Hydrogen in a spherical cavity with a harmonic potential: local-energy bounds

In atomic units, H = −½∇² − 1/r + 0.00125r² acts in the 3D continuum region r < 8, with ψ = 0 at r = 8. Bound E, the second level with ℓ = 2, from both sides. Levels are counted within that sector.

Bounds, including intermediate ones, are rounded outwards (lower ones down, upper ones up). Gaps and shortfalls come from the printed numbers.

The term 0.00125r² is at least 0. Removing the wall at r = 8 lowers every level, to the Coulomb level n = 2 + 2 = 4, so E ≥ −1²/(2·4²) = −0.03125. A share 0.29 of the kinetic energy holds −1/r above its level n = 3, −(1/18)/0.29. The other 0.71 sees the empty cavity, whose second level exceeds 0.6462, so E ≥ 0.71·0.6462 − (1/18)/0.29 ≥ 0.2672. The tangent 1/r ≤ (51/32)/r² + 8/51 turns the empty cavity's Bessel order 5/2 into 7/4. That function's second positive zero exceeds 8.073, so E ≥ 8.073²/128 − 8/51 ≥ 0.3523.

Put r = 8x and write the radial function as r² f(x). On 0 < x < 1,
  Hf = [−25x f″ − 150f′ − (400 − 256x³)f]/(3200x).
The boundary condition is f(1) = 0. Any such f with one simple node and a bounded local energy e = Hf/f is the second eigenfunction of H − e, with eigenvalue 0, so E lies between the extremes of e. The node is put at x = 3/5. For e to stay finite, f needs f′(0) = −(8/3)f(0) (the cusp), f″(1) = −6f′(1) and f″(3/5) = −10f′(3/5).

The simplest choice is f = 855 − 2280x − 426x² + 6016x³ − 5965x⁴ + 1800x⁵ = (1 − x)(3 − 5x)(285 − 617x² + 360x³). Then e = (88425 − 50800x − 17760x² − 39488x⁴ + 23040x⁵)/(228000 − 493600x² + 288000x³), which is least at x = 1 and greatest near x = 0.79, so 0.152 ≤ E ≤ 0.467.

Degree 6 allows:
  f = (1 − x)(3 − 5x)(39 − 103x² + 88x³ − 20x⁴) = 117 − 312x − 114x² + 1088x³ − 1279x⁴ + 600x⁵ − 100x⁶,
  f′ = −312 − 228x + 3264x² − 5116x³ + 3000x⁴ − 600x⁵,
  f″ = −228 + 6528x − 15348x² + 12000x³ − 3000x⁴,
  3200x·Hf = 164700x − 607200x² + 745852x³ − 318272x⁴ − 104184x⁵ + 318528x⁶ − 327424x⁷ + 153600x⁸ − 25600x⁹,
  e = (13725 − 14000x + 1946x² + 2000x³ − 6592x⁴ + 5632x⁵ − 1280x⁶)/(31200 − 82400x² + 70400x³ − 16000x⁴).
Expand both polynomials in x^j(1 − x)^(6 − j):
j | numerator | denominator | ratio
0 | 13725 | 31200 | 0.440
1 | 68350 | 187200 | 0.365
2 | 137821 | 385600 | 0.357
3 | 144284 | 364800 | 0.396
4 | 76959 | 168800 | 0.456
5 | 18582 | 36800 | 0.505
6 | 1431 | 3200 | 0.447
The denominators are positive, so f has no other zero and e is a weighted mean of the ratios. Rows 2 and 5 prove 0.357 ≤ E ≤ 0.505. Subdivision sharpens that to 0.379 ≤ E ≤ 0.471, with e least near x = 0.33.

The next level in the sector is Δ ≈ 0.505 higher. Polynomials that share a numerical solution's node, near x = 0.5841, are fitted to flatten e about its energy. Checked exactly, they give:
degree | lower | upper | gap/Δ | seconds
7 | 0.396 | 0.429 | 0.065 | 0.01
9 | 0.4131 | 0.4147 | 0.0032 | 0.02
11 | 0.413786 | 0.413832 | 9.1e-5 | 0.03
13 | 0.4138073 | 0.4138085 | 2.4e-6 | 0.03
16 | 0.4138078722 | 0.4138078747 | 5.0e-9 | 0.06

At E ≈ 0.4138 the eigenfunction's series begins 1 − 2.67x − 0.736x² + 6.38x³ − 1.47x⁴ − 6.83x⁵, and f/117 begins 1 − 2.67x − 0.974x² + 9.30x³ − 10.9x⁴ + 5.13x⁵. The printed f of degree 6 has ⟨r⟩ ≈ 4.473, against 4.520 for the eigenfunction (both uncertified). Its bounds are 0.18 Δ apart, while its mean energy is only 0.0013 Δ below E (from unrounded values). With the node held at 3/5, the fit of degree 16 gives only 0.372 ≤ E ≤ 0.466, a gap of 0.19 Δ. The comparison bounds fall short of the best upper bound by 0.88 Δ (free atom), 0.29 Δ (shared kinetic energy) and 0.12 Δ (inverse-square tangent).

Local-energy bounds on the lowest level at four values of ℓ:
ℓ | lower | upper
0 | −0.49629 | −0.49628
1 | −0.08459 | −0.08458
2 | 0.07610 | 0.07611
3 | 0.22376 | 0.22377
So E lies above the lowest levels of ℓ = 0, 1, 2 and 3.